Lowest level of a polyomino of 15 squares with free and hard walls

· A B · ·
· C D E ·
F G H I ·
J K L M N
O · · · ·

In the union of these 15 unit squares, a particle has the energy ∫|∇ψ|² + ∮αψ², so that ∂ψ/∂n + αψ = 0 on the boundary. Here α = ∞ (hard, ψ = 0) along the right of EI; and α = 0 (free, or Neumann) on every other wall. Bound the lowest eigenvalue λ, in the continuum. Then bound the probabilities of some well-occupied squares.

Bounds, including those on probabilities, are rounded outwards (lower ones down, upper ones up). Gaps and the probabilities' ranges come from the printed bounds.

Along a straight run of squares, the energy per unit probability is at least the lowest level of an interval with the same length and end coefficients.

direction | runs | length | α at the ends | level ≥
along x | AB | 2 | 0, 0 | 0
along x | CDE | 3 | 0, ∞ | 0.274
along x | FGHI | 4 | 0, ∞ | 0.154
along x | JKLMN | 5 | 0, 0 | 0
along x | O | 1 | 0, 0 | 0
along y | ACGK, BDHL | 4 | 0, 0 | 0
along y | EIM, FJO | 3 | 0, 0 | 0
along y | N | 1 | 0, 0 | 0

No square's two runs are cheaper than A's, so slicing gives only λ ≥ 0.

From above, try a piecewise bilinear ψ with these corner values:

 · 11 10 10  ·  ·
 · 11 10  7  0  ·
14 12 10  6  0  ·
14 13 10  6  0  2
15 14 10  6  3  1
16 16  ·  ·  ·  ·

Summed over A to O, ∫|∇ψ|² = (6 + 36 + 16 + 76 + 256 + 16 + 40 + 96 + 216 + 12 + 76 + 96 + 144 + 22 + 16)/6 = 562/3 and ∫ψ² = (3972 + 3096 + 4168 + 2488 + 508 + 6328 + 4576 + 2352 + 432 + 7062 + 5008 + 2352 + 576 + 88 + 8380)/36 = 25693/18. So λ ≤ 3372/25693 ≤ 0.1313.

Hersch's method gives each shared edge its own number p, and adds p∫ψ² over that edge to the energy on one side and −p∫ψ² on the other, which changes nothing in total. Each square then separates into intervals with these Robin coefficients at their ends (α at walls), and λ is at least the lowest square's level. The table gives each interval's two coefficients and its ground state, with rounded constants and coordinates measured within the square, and adds up the exact levels, each rounded down.

square | x ends: ground state | y ends: ground state | level ≥
A | (0, 0.12): cos(0.340x) | (−0.01, 0): cosh(0.100(1−y)) | 0.115 − 0.011 = 0.104
B | (−0.12, 0): cosh(0.353(1−x)) | (0.24, 0): cos(0.471(1−y)) | −0.125 + 0.221 = 0.096
C | (0, 0.21): cos(0.443x) | (−0.1, 0.01): cosh(0.306(1−y) + 0.033) | 0.196 − 0.094 = 0.102
D | (−0.21, 0.96): cos(0.660x + 0.31) | (−0.08, −0.24): cosh(0.580y − 0.14) | 0.436 − 0.336 = 0.100
E | (−0.96, ∞): sin(0.345(1−x)) | (−0.02, 0): cosh(0.142(1−y)) | 0.119 − 0.021 = 0.098
F | (0, 0.16): cos(0.390x) | (−0.05, 0): cosh(0.225(1−y)) | 0.151 − 0.051 = 0.100
G | (−0.16, 0.27): cos(0.254x + 0.56) | (−0.06, 0.1): cos(0.183y + 0.32) | 0.064 + 0.033 = 0.097
H | (−0.27, 0.59): sin(0.381(1−x) + 0.57) | (−0.11, 0.08): cosh(0.198(1−y) + 0.43) | 0.145 − 0.040 = 0.105
I | (−0.59, ∞): sin(1.06(1−x)) | (−0.78, 0.02): cosh(1.01(1−y) + 0.020) | 1.133 − 1.018 = 0.115
J | (0, 0.18): cos(0.412x) | (−0.11, 0.05): cosh(0.259(1−y) + 0.20) | 0.169 − 0.067 = 0.102
K | (−0.18, 0.27): cos(0.200x + 0.73) | (0, 0.06): cos(0.243y) | 0.040 + 0.058 = 0.098
L | (−0.27, 0.36): sinh(0.0836(1−x) + 0.24) | (0, 0.11): cos(0.326y) | −0.007 + 0.106 = 0.099
M | (−0.36, −0.11): cosh(0.712(1−x) − 0.16) | (0, 0.78): cos(0.783y) | −0.508 + 0.613 = 0.105
N | (0.11, 0): cos(0.326(1−x)) | (0, 0): 1 | 0.106
O | (0, 0): 1 | (0, 0.11): cos(0.326y) | 0.106

Hence λ ≥ 0.096, set by B. Subdividing tightens this. Each row below uses the optimal p on its grid for the lower bound, and Rayleigh–Ritz with piecewise biquadratic functions for the upper one. Graded parts grow as 1:3:5:… from both ends.

parts per side | numbers p | functions | lower | upper | gap/upper | time
1 | 20 | 76 | 0.102 | 0.123 | 17% | 8 ms
2 equal | 100 | 272 | 0.108 | 0.121 | 11% | 20 ms
4 graded | 440 | 1024 | 0.1137 | 0.1187 | 4.2% | 50 ms
8 graded | 1840 | 3968 | 0.1159 | 0.1180 | 1.8% | 0.2 s
16 graded | 7520 | 15616 | 0.11685 | 0.11763 | 0.66% | 1.0 s

Add a potential ±v where the ground state has probability P. As a trial state it gives λ(±v) ≤ λ ± vP, so with λ ≤ 0.11763, Hersch's lower bounds on λ(+v) and λ(−v) confine P.

place | v | λ(+v) ≥ | λ(−v) ≥ | proved range of P | best trial state
O | 0.1 | 0.13109 | 0.09875 | 13.4% to 18.9% | 16.1%
J | 0.2 | 0.14171 | 0.08725 | 12.0% to 15.2% | 13.7%
F | 0.2 | 0.13885 | 0.09044 | 10.6% to 13.6% | 12.1%
K | 0.2 | 0.13516 | 0.09606 | 8.7% to 10.8% | 9.8%